Five protons and seven neutrons in the 0f7/2 shell with a Gaussian force: bounds on the lowest I = 3, T = 1 level

Five protons and seven neutrons occupy one j = 7/2 orbit, a finite basis of 16 states, as in the simplest model of ⁵²Mn on a ⁴⁰Ca core. In MeV,
H = −2 n₀ − 1.36 n₁ − 1.25 n₂ − 1.3 n₃ − 0.66 n₄ − 1.33 n₅ − 0.38 n₆ − 2.65 n₇,
where n_J counts the pairs of angular momentum J = 0, …, 7 (isospin 1 for even J, 0 for odd). The pair energies come, scaled and rounded, from an attraction ∝ exp(−r²/μ²) that acts only in even partial waves, with μ = 1.5 in units of the oscillator length. Bound E, the lowest of the five levels with total spin I = 3 and isospin T = 1.

Bounds are rounded outwards (lower ones down, upper ones up), and the certificate's collected terms down. Gaps and percentages come from the printed numbers.

⟨H⟩ depends only on the mean n_J ≥ 0, so minimizing it under any conditions that every state obeys bounds E from below. There are 12·11/2 = 66 pairs, so E ≥ 66·(−2.65) = −174.9. Written as a sum over pairs, T² fixes Y = n₀ + n₂ + n₄ + n₆ at T(T + 1)/2 + 3·12·10/8 = 46. Likewise I² fixes X = 2 n₁ + 6 n₂ + 12 n₃ + 20 n₄ + 30 n₅ + 42 n₆ + 56 n₇ at I(I + 1) + 12·10·j(j + 1) = 12 + 1890 = 1902. These sum rules give −114.84, at n₀ = 575/21, n₆ = 391/21 and n₇ = 20.

The square of the rank-k multipole operator (k = 2, …, 7) can't be negative. Recoupled into pairs, it is G_k = 12 + 2 Σ R_k(J) n_J ≥ 0, with R_k(J) = −8(−1)^J{7/2 7/2 J; 7/2 7/2 k} (a 6j symbol). The isovector one (k ≥ 1) is G′_k = 36 + 2 (Σ_(J even) − 3 Σ_(J odd)) R_k(J) n_J ≥ 0. The four holes form pairs too. In a channel of w = 2J + 1 (singlet) or 3(2J + 1) (triplet) states, reordering the operators counts h_J = n_J + w(1 − 2·12/16) ≥ 0 of them, so n₀ ≥ 3/2, n₁ ≥ 3/2, n₂ ≥ 15/2, n₃ ≥ 7/2, n₄ ≥ 27/2, n₅ ≥ 11/2, n₆ ≥ 39/2 and n₇ ≥ 15/2. The SO(5) quasi-spin Casimir gives n₀ = [(12 − v)(10 − v)/4 + t(t + 1) − 2]/8 at seniority v and reduced isospin t. State counting allows (v, t) = (2, 0) and (4, 1), with n₀ = 9/4 and 3/2, so n₀ ≤ 9/4.

Of these 22 inequalities the minimum violates 14. Each step imposes the violated one that raises the bound most. Only the closest runners-up are named, and bounds come from the unrounded minima.
1. G₇ = 12 − (12870 n₀ − 10010 n₁ + 6006 n₂ − 2730 n₃ + 910 n₄ − 210 n₅ + 30 n₆ − 2 n₇)/6435 is −42.8 there. Imposing G₇ ≥ 0 gives E ≥ −87.40, at n₁ = 1/2, n₂ = 111/14, n₄ = 533/14 and n₇ = 39/2. In its place, G′₁ (which was −100) would give −90.33, n₀ ≤ 9/4 would give −99.64 and G′₃ (which was −63) would give −99.90.
2. G′₂ = 36 + (210 n₀ − 510 n₁ + 98 n₂ − 30 n₃ − 70 n₄ + 330 n₅ − 70 n₆ − 294 n₇)/105 is −39.0 there. Imposing G′₂ ≥ 0 gives E ≥ −78.17, at n₂ ≈ 8.32, n₄ ≈ 31.23, n₅ ≈ 6.29, n₆ ≈ 6.45 and n₇ ≈ 13.71. In its place, n₅ ≥ 11/2 would give −79.62, G′₁ (which was −93) would give −82.26 and n₃ ≥ 7/2 would give −82.87.
3. Imposing n₃ ≥ 7/2 gives E ≥ −76.36, at n₂ ≈ 11.16, n₃ = 7/2, n₄ ≈ 22.23, n₅ ≈ 4.04, n₆ ≈ 12.60 and n₇ ≈ 12.46. In its place, G′₁ (which was −58) would give −76.40.
4. Imposing n₅ ≥ 11/2 gives E ≥ −74.46, at n₀ = 47/10, n₃ = 7/2, n₄ = 149/5, n₅ = 11/2, n₆ = 23/2 and n₇ = 11. In its place, G′₁ (which was −34) would give −75.37.
5. G′₁ = 36 − (126 n₀ − 354 n₁ + 102 n₂ − 234 n₃ + 46 n₄ − 18 n₅ − 42 n₆ + 294 n₇)/63 is −24.3 there. Imposing G′₁ ≥ 0 gives E ≥ −73.05, at n₀ ≈ 6.63, n₁ ≈ 1.77, n₃ = 7/2, n₄ ≈ 21.78, n₅ = 11/2, n₆ ≈ 17.59 and n₇ ≈ 9.23. In its place, n₆ ≥ 39/2 would give −73.09.
6. Imposing n₀ ≤ 9/4 gives E ≥ −72.74, at n₀ = 9/4, n₁ ≈ 1.77, n₂ ≈ 10.77, n₃ = 7/2, n₄ ≈ 12.51, n₅ = 11/2, n₆ ≈ 20.47 and n₇ ≈ 9.23. In its place, G₅ (which was −21) would give −72.81.
7. Imposing n₄ ≥ 27/2 gives E ≥ −72.49, at n₀ = 9/4, n₁ ≈ 1.769, n₂ = 61/6, n₃ = 7/2, n₄ = 27/2, n₅ = 11/2, n₆ = 241/12 and n₇ ≈ 9.231.
Now all 22 hold, and G₇ and G′₂ are no longer tight. For a certificate, subtract the conditions with rounded multipliers, collect terms, and give all 66 pairs the lowest coefficient:
H ≥ H − 0.29889 h₃ − 0.69889 h₅ − 0.18922 G′₁ − 0.605 (9/4 − n₀) − 0.25167 h₄ − 1.431 (Y − 46) − 0.012153 (X − 1902)
≥ 89.0553 − 2.4476 n₀ − 2.4476 n₁ − 2.4476 n₂ − 2.4476 n₃ − 2.4476 n₄ − 2.4476 n₅ − 2.4476 n₆ − 2.4476 n₇
≥ 89.0553 − 66·2.4476 ≥ −72.49.
Leaving out one group at a time, the linear program falls to −74.21 without the hole pairs, to −72.96 without the G′_k and to −72.81 without seniority, and can spare the even-rank G_k or the odd-rank G_k.

Trial states in this sector bound E from above. One of greatest G₂, with n_J ≈ 1.87, 1.91, 9.24, 3.95, 14.33, 5.65, 20.56, 8.49, gives E ≤ −70.30. The best I = 3, T = 1 vector in 33 determinants (20 ms), with n_J ≈ 1.83, 1.88, 9.35, 3.93, 14.27, 5.70, 20.56, 8.49, gives E ≤ −70.31. The best vector's excess of 2.18 MeV over −72.49 comes from the certificate's terms (multiplier times value in the unrounded state), led by 0.18922·7.69 for G′₁ (67%), 0.605·0.419 for (9/4 − n₀) (12%), 0.25167·0.767 for h₄ (9%), 0.69889·0.199 for h₅ (6%) and 0.29889·0.432 for h₃ (6%).

For O of the form a†a†a† (T1) or a†a†a (T2), the three-body terms of O†O + OO† ≥ 0 cancel, which leaves 37 matrix conditions on the n_J, of size ≤ 8. Step 7 violates five, above all T2 at rank 7/2 and isospin 1/2. That one implies −91 n₀ + 236 n₁ − 59 n₂ + 122 n₃ − 9 n₄ + 14 n₅ + 26 n₆ − 61 n₇ ≥ 0, where step 7 has −46, and this cut alone gives −72.21. With all 37, a minimum (uncertified) has n_J ≈ 2.25, 1.87, 9.88, 3.62, 13.50, 5.50, 20.37, 9.02.
conditions | E ≥ | gap | time
sum rules | −114.84 | 3299% | <1 ms
linear program | −72.49 | 161% | 3 ms
+ T1 | −72.49 | 161% | 20 ms
+ T2 | −71.95 | 121% | 60 ms
Gaps to the upper bound are shares of the 1.35 MeV of binding below −68.96, the mean energy of all T = 1 states. So −71.95 ≤ E ≤ −70.31 MeV, with the lower bound from the T2 row, whose own certificate isn't printed.

Nearby spins have these numbers of levels, two lower bounds and upper bound.
I | levels | linear program | + T1, T2 | E ≤
1 | 3 | −72.61 | −71.96 | −70.43
2 | 3 | −72.71 | −72.11 | −70.66
3 | 5 | −72.49 | −71.95 | −70.31
4 | 4 | −72.54 | −71.96 | −70.41
5 | 5 | −72.27 | −71.77 | −70.07
6 | 4 | −72.28 | −71.71 | −70.88
7 | 4 | −71.95 | −71.49 | −70.55
8 | 2 | −71.28 | −70.86 | −69.71
The lowest T = 1 level lies at or below −70.88. Run on all 11 possible spins, listed or not, the linear program leaves I ≤ 8 for it, the least bound among the rest being −70.85 at I = 9. Adding T1 and T2 leaves I ≤ 7, the least bound among the rest being −70.86 at I = 8.